A one-dimensional cluster A₄B with contact forces

The real line holds four bosons A of mass 2 and one particle B of mass 1. H = Σpᵢ²/2mᵢ + Σgᵢⱼδ(xᵢ − xⱼ) over ten pairs (ħ = 1), where g(AA) = −1 and g(AB) = −3. Is A₄B stable, and where is the bottom E of its spectrum?

Decimal bounds, including those on the margin of stability, are rounded outwards (lower ones down, upper ones up). Percentages come from the printed bounds.

A pair of reduced mass μ has the cusp exp(−κ|x|), with κ = −μg: κ(AA) = 1 × 1 = 1 and κ(AB) = 3 × 2/3 = 2. So A₂ is bound at −½ × 1 × 1 = −1/2 and AB is bound at −½ × 2 × 3 = −3.

Hall–Post: the internal kinetic energy is the sum of the pairs' relative ones with weights (mᵢ + mⱼ)/9, and each weight divides that pair's energy. That gives E ≥ −6 × (1/2)/(4/9) − 4 × 3/(1/3) = −171/4 = −42.7500.

Barta: E is at least the least Hψ/ψ of any positive ψ. The product ψ of the ten cusps cancels every δ, and decays in each gap at the rate a = Σκ of the pairs spanning it. With vᵢ = −∂ᵢ ln ψ/mᵢ, the three orderings up to reflection have
ordering | a | v | Hψ/ψ = −Σ½mv² | probability
AAAAB | 5, 8, 9, 8 | −5/2, −3/2, −1/2, 1/2, 8 | −25/4 − 9/4 − 1/4 − 1/4 − 32 = −41 | 2/7
AAABA | 5, 8, 9, 5 | −5/2, −3/2, −1/2, 4, 5/2 | −25/4 − 9/4 − 1/4 − 8 − 25/4 = −23 | 16/35
AABAA | 5, 8, 8, 5 | −5/2, −3/2, 0, 3/2, 5/2 | −25/4 − 9/4 − 9/4 − 25/4 = −17 | 9/35
The least value, in AAAAB, proves E ≥ −41. The probabilities go as 1/Πa, halved for AABAA with no separate mirror image, and averaging gives E ≤ −133/5 = −26.6000.

The v need not be a gradient. Squaring ∂ᵢ + mᵢvᵢ proves E ≥ −max Σ½mv² whenever the separation speeds of two neighbours, before and after their exchange, add up to at least −2g: 2 for AA and 6 for AB. The optimum rounds to this, with v reversed and negated in mirror images.
ordering | v | Σ½mv²
AAAAB | −2.3, −1.3, −0.3, 0.7, 6.4 | 28.04
AAABA | −2.7, −1.7, −0.7, 3.2, 3.5 | 28.04
AABAA | −3.1, −2.1, 0, 2.1, 3.1 | 28.04
In AAAAB, for instance, AA has 2 × 1 = 2 and AB has 5.7 + 0.3 = 6 with AAABA. Hence E ≥ −28.04.

For an upper bound, let the rate in a gap depend freely on the two groups that it separates: a = 5.7 for A–A₃B, 6.8 for B–A₄, 8.7 for A₂–A₂B and 9.1 for AB–A₃.
ordering | probability | v | Σ½mv² | contacts Σga
AAAAB | 0.3550 | −2.85, −1.5, −0.2, 1.15, 6.8 | 34.86 | −5.7 − 8.7 − 9.1 − 20.4 = −43.9
AAABA | 0.4235 | −2.85, −1.5, −0.2, 3.4, 2.85 | 24.32 | −5.7 − 8.7 − 27.3 − 17.1 = −58.8
AABAA | 0.2215 | −2.85, −1.5, 0, 1.5, 2.85 | 20.75 | −5.7 − 26.1 − 26.1 − 5.7 = −63.6
The unrounded entries give E ≤ −27.3076, and sums of 3, 8 and 24 such functions, with identical particles told apart and then symmetrized, give −27.4574, −27.5057 and −27.5295 (11 s).

Against E ≤ −27.5295, relative gaps are 55% for Hall–Post, 49% for Barta and 1.9% for the unrounded v, whose bound is −28.04 (9 ms). Uncertified, the optimum's multipliers (and the trial state) give probability 0.387 (0.413) to AAABA, 0.423 (0.375) to AAAAB and 0.190 (0.212) to AABAA, while ⟨δ⟩ is 2.69 (2.78) for AA and 3.33 (3.19) for AB.

The same bound on the fragments gives thresholds of at least −16.6094 for A + A₃B, at least −8.9162 for A₂ + A₂B, −5 for AB + A₃ and −5 for B + A₄. So A₄B is stable, by at least 10.9201, or about 40% of |E|.